H in a harmonic well and in an electric field of 0.015, m = 1: a two-sided bound from Temple's inequality, and the terms that raise the lower bound

An electron moves at distance r from a nucleus of charge 1 fixed at the origin. A harmonic trap centred on the origin has frequency 0.06 along z and 0 across. An electric field of 0.015 is parallel to z. E is the lowest level with angular momentum 1 about the z axis. In atomic units
  H = −∇²/2 + V, with V = −1/r + 3z/200 + 9z²/5000.
The task is to bound E from both sides, without a basis set. Proved bounds are rounded outwards at each step, starting from unrounded values. The window and the final percentages come from the printed energies, and a number after “at most” is rounded up.

The configurations are |z| ≤ r. The lowest state is unique and has no nodes beyond those that its symmetry forces, so it is χ times a function of r and z, where χ = x + iy. As ∇²χ = 0, ∇²(χf) = χΔf, where Δf = ∇²f + 2∇χ·∇f/χ. Then
  |∇r|² = 1, |∇z|² = 1, ∇r·∇z = z/r, Δr = 4/r, Δz = 0.

Let E₁ be the next level among states of this form, or the start of their continuum if there is none. On these states (H − E)(H − E₁) ≥ 0, as no level lies between. For a trial state with mean ⟨H⟩ < E₁ and variance σ² = ⟨H²⟩ − ⟨H⟩², that gives
  ⟨H⟩ − σ²/(E₁ − ⟨H⟩) ≤ E ≤ ⟨H⟩ (Temple's inequality).
E₁ may be replaced by a proved lower bound that is still above ⟨H⟩, but not by a variational estimate, which is too high. So first bound E₁ from below.

Share the kinetic energy between K = −κ∇²/2 − 1/r and L = −η²∇²/2 + 3z/200 + 9z²/5000, with κ + η² = 1.
Take K first. This is hydrogen-like, with levels −1/(2κn²), and among all states with this angular momentum about the axis there is one with n = 2 below those with n = 3. So its two lowest levels are at least K₀ = −1/(8κ) and K₁ = −1/(18κ).
Now take L. This is an oscillator with frequencies 0 across the axis and 0.06η along it, whose potential is lowest at −0.03125. Motion across the axis is free, so the spectrum is continuous from its lowest point. So its two lowest levels are at least L₀ = 0.03η − 0.03125 and L₁ = 0.03η − 0.03125.
By Weyl's inequality, E₁ is at least K₁ + L₀ and at least K₀ + L₁. Scan η from 0 to 0.95 in steps of 0.05. Some of the results, including the best, are:
  η | K₁ + L₀ | K₀ + L₁
  0 | −0.0869 | −0.1563
  0.3 | −0.0834 | −0.1597
  0.6 | −0.1001 | −0.2086
  0.9 | −0.2967 | −0.6622
  0.25 | −0.0831 | −0.1571
The best is η = 0.25, which proves E₁ ≥ −0.0831.

Another way is to use 1/r ≤ 1/ρ, where ρ is the distance from the axis. The motions along and across the axis then separate. Across it, there is a two-dimensional hydrogen-like atom, with levels −1/(2n²), and with this angular momentum the lowest two have n = 3/2 and 5/2, and are −2/9 and −2/25. Along it, there is an oscillator of frequency 0.06, whose two lowest levels of this symmetry are −0.00125 and 0.05875. Exciting one or the other gives at least −0.0813 or −0.1635, which proves E₁ ≥ −0.1635.

The better of these is E₁ ≥ −0.0831. Now take ψ = χP exp(−S). For any function g,
  H(χg exp(−S)) = χ(Wg + ∇S·∇g − Δg/2) exp(−S), with W = V + ΔS/2 − |∇S|²/2.
The variance is the mean square of Hψ/ψ − ⟨H⟩, the deviation of the local energy. Each round shows how much of it lies in a few regions, but chooses its term by scanning a fixed list of 15 terms for P and 3 for S, with S limited to three terms in all. A constant in a denominator is tried at two values, and the better is used. Terms are ranked by the lower bound that they give. The best term, one of the next four, the one with the lowest ⟨H⟩ and a few drawn at random are shortlisted and optimized more thoroughly, and the best of them is kept. A large variational calculation, which is no part of the proof, is done first to set the regions and the constants, to measure gains and to judge when to stop.
The tables below are only computed. Those of the shortlists use unrounded values, and leave out near-ties with the best. For each state that is kept, P is optimized again after S is rounded, and ⟨H⟩ and σ² are enclosed by quadrature with rigorous error bounds.

Start with S = 0.54r and P = 1. The local energy is
  W = 0.08/r − 0.1458 + 0.015z + 0.0018z²,
so its mean and variance follow from those of its terms, which are shown rounded:
  term | mean | covariances with the terms so far
  1/r | 0.2700 | 0.02430
  z | 0.000 | 0.0000, 5.144
  z² | 5.144 | −0.463, 0.00, 79.38
Then ⟨H⟩ ≈ −0.11494 and σ² ≤ 0.00144. Temple's correction is at most 0.00144/0.0318 ≤ 0.0453, which proves −0.1603 ≤ E ≤ −0.1149.

Round 1. Of four regions, which may overlap, those with the most variance are:
  region | probability | share of σ² | mean deviation there
  r < 2.5 | 14% | 6% | 0.016
  r > 8 | 7% | 27% | 0.010
  z > 1.5 | 23% | 59% | 0.048
With S = αr, some shortlisted terms for P have these values of ∇S·∇g − Δg/2:
  g = z: αz/r
  g = z²: 2αz²/r − 1
  g = 1/(10 + r − z): 2/(r(10 + r − z)²) − α/(10 + r − z)² + αz/(r(10 + r − z)²) − 2/(10 + r − z)³ + 2z/(r(10 + r − z)³)
  g = 1/(10 + r): 2/(r(10 + r)²) − α/(10 + r)² − 1/(10 + r)³
With all the parameters optimized again for each shortlisted term:
  term | its coefficient | ⟨H⟩ | σ² | lower bound
  z in P | −0.11 | −0.124793 | 1.18×10⁻⁴ | −0.12761
  z² in P | −0.010 | −0.115928 | 9.85×10⁻⁴ | −0.1459
  1/(10 + r − z) in P | −5.7 | −0.119761 | 7.36×10⁻⁴ | −0.1398
  1/(10 + r) in P | −6.2 | −0.114760 | 0.00126 | −0.1546
Keep z in P. Rounded, S = 0.505r and P = 1 − 0.11z.
Then ⟨H⟩ ≈ −0.124818 and σ² ≤ 1.17×10⁻⁴. Temple's correction is at most 1.17×10⁻⁴/0.0417 ≤ 0.00281, which proves −0.12763 ≤ E ≤ −0.12481.

Round 2. Of four regions, which may overlap, those with the most variance are:
  region | probability | share of σ² | mean deviation there
  r > 8 | 11% | 52% | within ±0.0005
  z < −5 | 6% | 21% | 0.005
  z > 1.5 | 11% | 38% | 0.009
With S = αr, some shortlisted terms for P have these values of ∇S·∇g − Δg/2:
  g = z³: 3αz³/r − 3z
  g = r²z: 3αrz − 7z
  g = z⁴: 4αz⁴/r − 6z²
  g = 1/(3 + r): 2/(r(3 + r)²) − α/(3 + r)² − 1/(3 + r)³
With all the parameters optimized again for each shortlisted term:
  term | its coefficient | ⟨H⟩ | σ² | lower bound
  z³ in P | 0.00029 | −0.125021 | 8.43×10⁻⁵ | −0.12703
  r² in S | 0.0030 | −0.124631 | 1.05×10⁻⁴ | −0.12716
  r²z in P | 0.000076 | −0.124833 | 1.13×10⁻⁴ | −0.12753
  z⁴ in P | 0.0000075 | −0.124814 | 1.14×10⁻⁴ | −0.12754
  1/(3 + r) in P | no gain (meaning under about 1% of what is left to gain)
  z² in S | 0.0039 | −0.124840 | 8.80×10⁻⁵ | −0.12695
Keep z² in S, although z³ in P gives a lower ⟨H⟩. Rounded, S = 0.5r + 0.004z² and P = 1 − 0.11z.
Then ⟨H⟩ ≈ −0.124863 and σ² ≤ 8.87×10⁻⁵. Temple's correction is at most 8.87×10⁻⁵/0.0417 ≤ 0.00213, which proves −0.12700 ≤ E ≤ −0.12486.

Round 3. Of four regions, which may overlap, those with the most variance are:
  region | probability | share of σ² | mean deviation there
  r < 2.5 | 11% | 21% | 0.004
  r > 8 | 10% | 33% | −0.004
  z > 1.5 | 11% | 35% | 0.005
With S = αr + βz², some shortlisted terms for P have these values of ∇S·∇g − Δg/2:
  g = rz: −3z/r + 2αz + 2βrz + 2βz³/r
  g = z³: −3z + 3αz³/r + 6βz³
  g = r²z²: −r² − 9z² + 4αrz² + 4βr²z² + 4βz⁴
  g = z⁴: −6z² + 4αz⁴/r + 8βz⁴
With all the parameters optimized again for each shortlisted term:
  term | its coefficient | ⟨H⟩ | σ² | lower bound
  1/(10 + r − z) in P | 5.6 | −0.124968 | 5.84×10⁻⁵ | −0.12636
  rz in P | −0.0024 | −0.124810 | 8.03×10⁻⁵ | −0.12674
  z³ in P | 0.00022 | −0.124998 | 7.53×10⁻⁵ | −0.12679
  r²z² in P | 0.0000063 | −0.124902 | 8.39×10⁻⁵ | −0.12691
  z⁴ in P | 0.000012 | −0.124908 | 8.25×10⁻⁵ | −0.12688
Keep 1/(10 + r − z) in P, although z³ in P gives a lower ⟨H⟩. Rounded, S = 0.475r + 0.006z² and P = 1 − 0.17z + 5.6/(10 + r − z).
Then ⟨H⟩ ≈ −0.124912 and σ² ≤ 6.12×10⁻⁵. Temple's correction is at most 6.12×10⁻⁵/0.0418 ≤ 0.00147, which proves −0.12639 ≤ E ≤ −0.12491.

Round 4. Of four regions, which may overlap, those with the most variance are:
  region | probability | share of σ² | mean deviation there
  r > 8 | 11% | 42% | −0.001
  z < −5 | 5% | 13% | −0.010
  z > 1.5 | 11% | 39% | 0.008
With S = αr + βz², some shortlisted terms for P have these values of ∇S·∇g − Δg/2:
  g = r²: −5 + 2αr + 4βz²
  g = r: −2/r + α + 2βz²/r
  g = z²/(10 + r): −1/(10 + r) + 2αz²/(r(10 + r)) + 4βz²/(10 + r) + 4z²/(r(10 + r)²) − αz²/(10 + r)² − 2βz⁴/(r(10 + r)²) − z²/(10 + r)³
  g = z²: −1 + 2αz²/r + 4βz²
With all the parameters optimized again for each shortlisted term:
  term | its coefficient | ⟨H⟩ | σ² | lower bound
  r² in P | 0.0012 | −0.1250204 | 5.42×10⁻⁵ | −0.126313
  z in S | 0.079 | −0.1252279 | 1.32×10⁻⁵ | −0.125542
  r in P | 0.13 | −0.1250917 | 4.51×10⁻⁵ | −0.126166
  z²/(10 + r) in P | 0.17 | −0.1252697 | 1.71×10⁻⁵ | −0.125675
  z² in P | 0.012 | −0.1252824 | 1.12×10⁻⁵ | −0.125549
Keep z in S, although z² in P gives a lower ⟨H⟩. Rounded, S = 0.436r + 0.0114z² + 0.08z and P = 1 − 0.37z + 40/(10 + r − z).
Then ⟨H⟩ ≈ −0.1252356 and σ² ≤ 1.31×10⁻⁵. Temple's correction is at most 1.31×10⁻⁵/0.0421 ≤ 3.12×10⁻⁴, which proves −0.125548 ≤ E ≤ −0.125235.

Round 5. Of four regions, which may overlap, those with the most variance are:
  region | probability | share of σ² | mean deviation there
  r < 2.5 | 9% | 14% | −0.0005
  r > 8 | 14% | 49% | 0.0047
  z < −5 | 7% | 33% | 0.0019
With S = αr + βz² + γz, some shortlisted terms for P have these values of ∇S·∇g − Δg/2:
  g = r²: −5 + 2αr + 2γz + 4βz²
  g = rz²: −r − 4z²/r + 3αz² + 2γrz + γz³/r + 4βrz² + 2βz⁴/r
  g = 1/(3 + r): 2/(r(3 + r)²) − α/(3 + r)² − γz/(r(3 + r)²) − 2βz²/(r(3 + r)²) − 1/(3 + r)³
  g = r: −2/r + α + γz/r + 2βz²/r
  g = r³: −9r + 3αr² + 3γrz + 6βrz²
With all the parameters optimized again for each shortlisted term:
  term | its coefficient | ⟨H⟩ | σ² | lower bound
  r² in P | −0.0046 | −0.1253050 | 7.36×10⁻⁶ | −0.125479
  rz² in P | 0.0029 | −0.1252292 | 1.14×10⁻⁵ | −0.125500
  1/(3 + r) in P | −3.1 | −0.1253058 | 5.23×10⁻⁶ | −0.125430
  r in P | −0.054 | −0.1252783 | 9.64×10⁻⁶ | −0.125507
  r³ in P | −0.00022 | −0.1252904 | 9.32×10⁻⁶ | −0.125511
Keep 1/(3 + r) in P. Rounded, S = 0.447r + 0.012z² + 0.09z and P = 1 − 0.44z + 56/(10 + r − z) − 3/(3 + r).
Then ⟨H⟩ ≈ −0.1253067 and σ² ≤ 5.21×10⁻⁶. Temple's correction is at most 5.21×10⁻⁶/0.0422 ≤ 1.24×10⁻⁴, which proves −0.125431 ≤ E ≤ −0.125306.

Round 6. Of four regions, which may overlap, those with the most variance are:
  region | probability | share of σ² | mean deviation there
  r > 8 | 13% | 53% | 0.0022
  z < −5 | 7% | 53% | 0.0003
  z > 1.5 | 9% | 12% | −0.0011
With S = αr + βz² + γz, some shortlisted terms for P have these values of ∇S·∇g − Δg/2:
  g = z²: −1 + 2αz²/r + 2γz + 4βz²
  g = r²z²: −r² − 9z² + 4αrz² + 2γr²z + 2γz³ + 4βr²z² + 4βz⁴
  g = rz: −3z/r + 2αz + γr + γz²/r + 2βrz + 2βz³/r
With all the parameters optimized again for each shortlisted term:
  term | its coefficient | ⟨H⟩ | σ² | lower bound
  r in P | no gain
  rz² in P | 0.0098 | −0.1253229 | 2.35×10⁻⁶ | −0.125379
  z² in P | 0.11 | −0.1253084 | 4.46×10⁻⁶ | −0.125414
  r²z² in P | −0.00017 | −0.1253234 | 2.67×10⁻⁶ | −0.125387
  rz in P | −0.0061 | −0.1253235 | 3.97×10⁻⁶ | −0.125418
Keep rz² in P, although rz in P gives a lower ⟨H⟩. Rounded, S = 0.43r + 0.0122z² + 0.14z and P = 1 + 2.35z − 580/(10 + r − z) + 27/(3 + r) + 0.009rz².
Then ⟨H⟩ ≈ −0.12532076 and σ² ≤ 2.47×10⁻⁶. Temple's correction is at most 2.47×10⁻⁶/0.0422 ≤ 5.86×10⁻⁵, which proves −0.1253794 ≤ E ≤ −0.1253207.

Round 7. Of four regions, which may overlap, those with the most variance are:
  region | probability | share of σ² | mean deviation there
  r > 8 | 13% | 47% | 0.0022
  z < −5 | 7% | 16% | 0.0005
  z > 1.5 | 9% | 27% | −0.0005
With all the parameters optimized again for each shortlisted term:
  term | its coefficient | ⟨H⟩ | σ² | lower bound
  r in P | 0.60 | −0.1253302 | 1.84×10⁻⁶ | −0.125374
  r²z² in P | −0.000063 | −0.1253205 | 2.30×10⁻⁶ | −0.125375
  z²/(3 + r) in P | −0.079 | −0.1253224 | 2.03×10⁻⁶ | −0.125370
  1/(3 + r − z) in P | 1.5 | −0.1253236 | 2.26×10⁻⁶ | −0.125377
Keep z²/(3 + r) in P, although r in P gives a lower ⟨H⟩. Rounded, S = 0.414r + 0.0155z² + 0.17z and P = 1 + 0.19z − 72/(10 + r − z) + 3/(3 + r) + 0.0008rz² − 0.08z²/(3 + r).
Then ⟨H⟩ ≈ −0.12532460 and σ² ≤ 1.97×10⁻⁶. Temple's correction is at most 1.97×10⁻⁶/0.0422 ≤ 4.67×10⁻⁵, which proves −0.1253713 ≤ E ≤ −0.1253245.

Round 8. Of four regions, which may overlap, those with the most variance are:
  region | probability | share of σ² | mean deviation there
  r < 2.5 | 10% | 19% | 0.0006
  r > 8 | 13% | 45% | 0.0020
  z > 1.5 | 9% | 30% | −0.0004
With S = αr + βz² + γz, some shortlisted terms for P have these values of ∇S·∇g − Δg/2:
  g = z⁴: −6z² + 4αz⁴/r + 4γz³ + 8βz⁴
With all the parameters optimized again for each shortlisted term:
  term | its coefficient | ⟨H⟩ | σ² | lower bound
  r in P | 0.043 | −0.12533330 | 1.18×10⁻⁶ | −0.1253613
  z⁴ in P | −0.000018 | −0.12532663 | 1.67×10⁻⁶ | −0.1253661
  r² in P | 0.0021 | −0.12533415 | 1.12×10⁻⁶ | −0.1253607
  z² in P | 0.0080 | −0.12532839 | 1.60×10⁻⁶ | −0.1253663
  z²/(10 + r) in P | 0.13 | −0.12532437 | 1.89×10⁻⁶ | −0.1253692
Keep r² in P. Rounded, S = 0.414r + 0.0154z² + 0.16z and P = 1 + 0.27z − 92/(10 + r − z) + 3.3/(3 + r) + 0.0009rz² − 0.103z²/(3 + r) + 0.0022r².
Then ⟨H⟩ ≈ −0.12533390 and σ² ≤ 1.17×10⁻⁶. Temple's correction is at most 1.17×10⁻⁶/0.0422 ≤ 2.78×10⁻⁵, which proves −0.1253617 ≤ E ≤ −0.1253338.
Only eight rounds were planned, so stop here.

The window is 2.8×10⁻⁵ wide. The large variational calculation gives E ≈ −0.1253380 and E₁ ≤ −0.0618 (computed). So 85% of the window lies below E, and a better bound on E₁ could cut Temple's correction by at most 34%.